Enclosing the natural occupation numbers of H₂NBe

H₂NBe is planar (yz), with N–Be in that order along the twofold axis z. It has N–H = 1.02 Å, N–Be = 1.51 Å and ∠HNBe = 125°. Ĥ is the Coulomb Hamiltonian of 9 electrons (4 more are frozen) in 9 orbitals: 3a₁² 1b₂² 4a₁² 1b₁² 5a₁¹ of Hartree–Fock (ROHF) in cc-pVDZ, and the lowest 4 of the 5 virtual combinations closest to the ANO-RCC-MB space. Its rounded integrals define a finite-basis problem, not the continuum one. Energies are in mEh, with totals counted from E(ROHF) = −70.246 Eh. The spin-averaged Fock levels are 3a₁ −1096 (63% on N), 1b₂ −624 (60% on N), 4a₁ −567 (71% on N), 1b₁ −390 (87% on N), 5a₁ −103 (99% on Be), 2b₂ 151 (96% on Be), 2b₁ 208 (87% on Be), 6a₁ 428 (42% on Be) and 3b₂ 663 (58% on H). Percentages are uncertified weights of orbitals on sets of like atoms and, below, of vectors in excitations i → a of the ROHF determinant (only the largest are listed).

ψ is the lowest of 2256 ²A₁ states (in C₂v), and n₁ ≥ … ≥ n₉ are the eigenvalues of its spin-summed one-electron density matrix. Given sharp floors L under its energy and β under the next level, bound them from the energies E and occupations of trial states φ: configuration interaction truncated by excitation rank. Bounds are rounded outwards. Widths are taken from the printed bounds; other table entries, intermediate steps and diagnostics use unrounded values.

As an exception, sums of occupations come from their rounded bounds. The margin (±) from Weyl's inequality is rounded up.

The second ²A₁ level (81% 1b₁ → 2b₁), rounded down, is β = 228. A verified Cholesky factorization of Ĥ − β plus a rank-one term proves that only ψ lies below it (this step needs the whole matrix, and is not timed below). A converged Temple bound gives L ≈ −45.2033. By Eckart, the angle between φ and ψ has sin²θ ≤ (E − L)/(β − L). Half of any orbital's occupation is a probability, sin²α, and no measurement separates two states by more than their angle, so α moves by at most θ. By min–max this holds for each n_k.

CISD lies 1.7121 above L, so θ ≤ arcsin √(1.7121/273.203) ≈ 0.07925. Its n₆ = 0.0212 has α = 0.1031, so ψ's lies between 2 sin²(0.1031 − θ) and 2 sin²(0.1031 + θ), in [0.001, 0.066]. Its n₄ = 1.9784 has α = 1.4666, so ψ's lies between 2 sin²(1.4666 − θ) and 2 sin²(1.4666 + θ), in [1.933, 1.999]. Weyl's inequality with the trace distance gives only n₆ = 0.0212 ± 0.159, which does not even prove it positive. The last column divides by the uncertified true n₆ = 0.0258.
φ | dimension | ms to find φ | E − L | θ ≤ | true θ (uncertified) | n₄ of φ | of ψ | n₆ of φ | of ψ | width/n₆
ROHF | 1 | <0.1 | 45.2 | 0.419 | 0.20 | 2 | [1.669, 2] | 0 | [0, 0.331] | 13
CIS | 14 | 0.4 | 44.5 | 0.416 | 0.19 | 1.9982 | [1.627, 2] | 0.0018 | [0, 0.373] | 14
CISD | 127 | 2 | 1.71 | 0.0793 | 0.029 | 1.9784 | [1.933, 1.999] | 0.0212 | [0.001, 0.066] | 2.5
CISDT | 553 | 36 | 0.776 | 0.0534 | 0.017 | 1.9752 | [1.946, 1.994] | 0.0243 | [0.006, 0.054] | 1.9
CISDTQ | 1316 | 360 | 0.0336 | 0.0111 | 0.0030 | 1.9739 | [1.968, 1.979] | 0.0256 | [0.020, 0.031] | 0.43
CISDTQ5 | 1953 | 1300 | 0.00152 | 0.00236 | 0.00057 | 1.9738 | [1.9727, 1.9749] | 0.0258 | [0.0247, 0.0269] | 0.085
CISDTQ56 | 2206 | 2300 | 7.24×10⁻⁵ | 0.000515 | 0.00012 | 1.9738 | [1.97357, 1.97404] | 0.0258 | [0.02552, 0.02600] | 0.019

With CISDTQ56's θ ≤ 0.000515:
occupation | φ's natural orbital | in φ | α | in ψ
n₁ | 58% 4a₁ | 1.99366 | 1.51447 | [1.99354, 1.99378]
n₂ | 58% 3a₁ | 1.98911 | 1.49694 | [1.98895, 1.98926]
n₃ | 100% 1b₂ | 1.98016 | 1.47102 | [1.97995, 1.98036]
n₄ | 100% 1b₁ | 1.97381 | 1.45610 | [1.97357, 1.97404]
n₅ | 100% 5a₁ | 0.99852 | 0.78466 | [0.9974, 0.9996]
n₆ | 100% 2b₁ | 0.02576 | 0.11373 | [0.02552, 0.02600]
n₇ | 100% 3b₂ | 0.01887 | 0.09729 | [0.01867, 0.01908]
n₈ | 100% 6a₁ | 0.01478 | 0.08607 | [0.01460, 0.01496]
n₉ | 100% 2b₂ | 0.00534 | 0.05168 | [0.00523, 0.00545]

The weak occupations, from n₆ on, add up to [0.0640, 0.0655], while 9 less the others gives [0.0629, 0.0666]. Between 0.02 and 1.98, a common rule for choosing active orbitals, lie n₄ to n₆, and n₃ remains undecided. Lowering L by 0.1 would widen n₆ to [0.017, 0.036], by 1 to [0.005, 0.061] and by 10 to [0, 0.178].